Bounds on the lowest ²T₂ and ⁴T₁ levels of three electrons on four charges 3/2 (regular tetrahedron, R = 1.5 bohr)

Three electrons move in the continuum around fixed point charges: X(1), X(2), X(3) and X(4) form a regular tetrahedron of edge R, where R = 1.5. In atomic units Ĥ = h₁ + h₂ + h₃ + 1/r₁₂ + 1/r₁₃ + 1/r₂₃, with h = −∇²/2 − (3/2)/r_X(1) − (3/2)/r_X(2) − (3/2)/r_X(3) − (3/2)/r_X(4). Energies omit the Coulomb energy among the centres, 6·(9/4)/1.5 = 9. The point group is Td, with X(1) at (0.53, 0.53, 0.53), X(2) at (−0.53, −0.53, 0.53), X(3) at (0.53, −0.53, −0.53) and X(4) at (−0.53, 0.53, −0.53). In each of the sectors ²T₂ (transforming like z) and ⁴T₁ (transforming like z(x² − y²)), the levels are E₀ ≤ E₁ ≤ …, with each multiplet counted once. Enclose E₀.

Bounds are rounded outwards (lower ones and ρ down, upper ones up). Percentage gaps come from the printed numbers.

The simplest bound unites the centres. With the hydrogen-like g_A = −∇²/2 − 6/r_A, h = (1/4)g_X(1) + (1/4)g_X(2) + (1/4)g_X(3) + (1/4)g_X(4), so dropping the repulsion and filling each g's shells gives at least −40.5 for doublets (1s² 2s) and −27 for quartets (1s 2s 2p). The states of h below −0.88 are counted by the eigenvalues above 1 of its Birman–Schwinger kernel. Expanding that in 1540 Sturmians, with a bound on the rest, shows that eigenvalue number 30 is at most 0.943, so there are only 29: 4×a₁ + 6×t₂ + 2×e + t₁. Gaussian orbitals |i⟩ approximate those, and 2×a₁ + 2×t₂ + e more allow for correlation. Bounds on their residuals prove h ≥ Σ eᵢ|i⟩⟨i| − 0.88(1 − P), where P projects on all 39. These are the main ones used below, with their radius about the centre of charge and their e:

orbital | √⟨r²⟩ | e
1a₁ | 0.996 | −4.840
1t₂ | 1.31 | −3.425
2a₁ | 2.17 | −2.168
2t₂ | 1.97 | −1.982
1e | 2.1 | −1.841
3t₂ | 2.8 | −1.593

Without repulsion a configuration has its bare energy, the sum of its e. Bazley's projection restores part of the repulsion: by Cauchy–Schwarz, 1/r₁₂ is at least the operator that is (Q r₁₂ Q)⁻¹ on a set Q of orbital pairs and 0 elsewhere. One use of it is to split Ĥ into pairs, as half the sum of hᵢ + hⱼ + 2/rᵢⱼ. Each term is then above −7.038 (³T₂) as a triplet and −8.001 (¹A₁) as a singlet. That gives (3/4)(−7.038 − 8.001) ≥ −11.280 for doublets, which have on average 3/2 pairs of each kind, and (3/2)(−7.038) ≥ −10.557 for quartets, whose three pairs are all triplets. With the three projected repulsions kept together, a state with an electron outside P is only known to lie above the other two electrons' bound plus that electron's −0.88. That is a ceiling on the bounds, at −8.796 − 0.88 = −9.676 for doublets and −7.637 − 0.88 = −8.517 for quartets. With all pairs in Q, the sectors with the lowest bounds are:

sector | lowest configuration | bare | configurations | E₀ ≥
²T₂ | (1a₁)² 1t₂ | −4.840 − 4.840 − 3.425 = −13.105 | 2651 | −10.879
²A₁ | (1a₁)² 2a₁ | −4.840 − 4.840 − 2.168 = −11.848 | 1005 | −10.009
²E | 1a₁ (1t₂)² | −4.840 − 3.425 − 3.425 = −11.690 | 1650 | −9.767
²T₁ | 1a₁ (1t₂)² | −4.840 − 3.425 − 3.425 = −11.690 | 2287 | ceiling
⁴T₁ | 1a₁ (1t₂)² | −4.840 − 3.425 − 3.425 = −11.690 | 1120 | −9.858
⁴T₂ | 1a₁ 1t₂ 2a₁ | −4.840 − 3.425 − 2.168 = −10.433 | 1178 | −8.890
⁴A₁ | 1a₁ 1t₂ 2t₂ | −4.840 − 3.425 − 1.982 = −10.247 | 408 | −8.706
⁴E | 1a₁ 1t₂ 2t₂ | −4.840 − 3.425 − 1.982 = −10.247 | 744 | −8.630
⁴A₂ | (1t₂)³ | −3.425 − 3.425 − 3.425 = −10.275 | 349 | ceiling

The next bare energies in ²T₂ are 1a₁ (1t₂)² at −11.690, (1a₁)² 2t₂ at −11.662 and (1a₁)² 3t₂ at −11.273. The next bare energies in ⁴T₁ are 1a₁ 1t₂ 2t₂ at −10.247, 1a₁ 1t₂ 1e at −10.106 and 1a₁ 1t₂ 3t₂ at −9.858. With Q limited to pairs of the lowest orbitals (31 s in all), the ceiling and the first two levels' bounds are:

orbitals | ²T₂ ceiling | E₀ ≥ | E₁ ≥ | ⁴T₁ ceiling | E₀ ≥ | E₁ ≥
4 | −9.748 | −11.037 | −10.851 | −8.569 | −9.983 | −9.672
5 | −9.726 | −11.009 | −10.829 | −8.557 | −9.966 | −9.660
8 | −9.725 | −10.993 | −10.439 | −8.552 | −9.952 | −9.514
13 | −9.718 | −10.965 | −9.976 | −8.542 | −9.921 | −8.800
18 | −9.712 | −10.956 | −9.921 | −8.539 | −9.914 | −8.784
29 | −9.709 | −10.945 | −9.855 | −8.536 | −9.904 | −8.698
33 | −9.691 | −10.918 | −9.832 | −8.528 | −9.888 | −8.684
39 | −9.676 | −10.879 | −9.811 | −8.517 | −9.858 | −8.669

For a normalized ψ of K symmetrized correlated Gaussians, λ = ⟨Ĥ⟩ is an upper bound and r = (Ĥ − λ)ψ is the residual. If λ < ρ ≤ E₁, then (Ĥ − E₀)(Ĥ − ρ) ≥ 0, which gives Temple's E₀ ≥ λ − ‖r‖²/(ρ − λ). Even with half its kinetic energy, h is certified to stay above −6. So with T the electrons' kinetic energy and any s > 0, Ĥ + c ≥ (T + s)/2 for c = 18 + s/2. Dividing the product by Ĥ + c discounts the residual's short wavelengths, and gives the weighted bound E₀ ≥ λ − μ(ρ + c)/(ρ − λ) for a certified μ ≥ 2⟨r|(T + s)⁻¹|r⟩. Both norms are rounded up far enough to cover the rounding of λ.

²T₂ has ρ = −9.811, s = 5 and c = 20.5:

K | λ | ‖r‖² | μ | Temple's bound | weighted bound | seconds
2 | −10.700 | 5.33 | 0.181 | −16.70 | −12.877 | 0.3
4 | −10.755 | 3.62 | 0.0922 | −14.59 | −11.799 | 0.7
8 | −10.798 | 2.53 | 0.0411 | −13.37 | −11.244 | 1.9
16 | −10.814 | 1.65 | 0.0182 | −12.46 | −11.008 | 6.0
32 | −10.8224 | 0.913 | 0.00527 | −11.726 | −10.8781 | 20
64 | −10.8242 | 0.537 | 0.00196 | −11.355 | −10.8449 | 63
128 | −10.82490 | 0.352 | 0.000489 | −11.173 | −10.83006 | 230

In the last row ρ − λ = 1.01390, so the weighted bound subtracts 0.000489·10.689/1.01390 ≤ 0.00516.

⁴T₁ has ρ = −8.669, s = 5 and c = 20.5:

K | λ | ‖r‖² | μ | Temple's bound | weighted bound | seconds
2 | −9.734 | 5.15 | 0.147 | −14.57 | −11.368 | 0.3
4 | −9.791 | 3.49 | 0.0667 | −12.91 | −10.495 | 0.7
8 | −9.819 | 2.20 | 0.0252 | −11.74 | −10.079 | 2.0
16 | −9.8306 | 1.51 | 0.00888 | −11.14 | −9.9211 | 5.0
32 | −9.8342 | 0.891 | 0.00252 | −10.599 | −9.8598 | 16
64 | −9.83523 | 0.405 | 0.000642 | −10.183 | −9.84175 | 59
128 | −9.83547 | 0.233 | 0.000174 | −10.036 | −9.83724 | 220

In the last row ρ − λ = 1.16647, so the weighted bound subtracts 0.000174·11.831/1.16647 ≤ 0.00177.

Here are the lower bounds together. In brackets is each one's gap to the best upper bound, relative to the ionization energy (the ion's ground energy, from a separate trial function, less this level's upper bound: −8.768 + 10.824 = 2.056 for ²T₂) and the mean electron repulsion (1.769 for ⁴T₁).

method | ²T₂ | ⁴T₁
united centres | −40.5 (1443%) | −27 (970%)
bare | −13.105 (111%) | −11.690 (105%)
pairs | −11.280 (22%) | −10.557 (41%)
Bazley, 39 orbitals | −10.879 (2.6%) | −9.858 (1.3%)
Temple | −11.173 (17%) | −10.036 (11%)
weighted | −10.83006 (0.25%) | −9.83724 (0.10%)
E₀ ∈ | [−10.83006, −10.82490] | [−9.83724, −9.83547]

⁴T₁ − ²T₂ is in [0.98766, 0.99459], and the first row whose bound on ⁴T₁ proves that order is "pairs". Adding 9 for the centres puts ²T₂ above −1.831, at least 1.544 above separated centres with one 1s electron on a charge 3/2, one 1s electron on another charge 3/2 and one 1s electron on another charge 3/2 (−9/8 − 9/8 − 9/8 = −3.375). Adding 9 for the centres puts ⁴T₁ above −0.838, at least 2.537 above separated centres with one 1s electron on a charge 3/2, one 1s electron on another charge 3/2 and one 1s electron on another charge 3/2. The lowest doublet is ²T₂, as the same methods give ²A₁ ≥ −10.009, ²E ≥ −9.767 and at least −9.676 in every other sector. The lowest quartet is ⁴T₁, as the same methods give ⁴T₂ ≥ −8.890, ⁴A₁ ≥ −8.706, ⁴E ≥ −8.630 and at least −8.517 in every other sector. The last trial functions have these means, which are not bounds (Σ runs over the electrons or their pairs, and equivalent centres are averaged):

state | kinetic energy | r₁₂ | Σ1/rᵢⱼ | Σ1/r_X(1)
²T₂ | 4.198 | 1.73 | 2.105 | 2.855
⁴T₁ | 5.064 | 1.92 | 1.769 | 2.778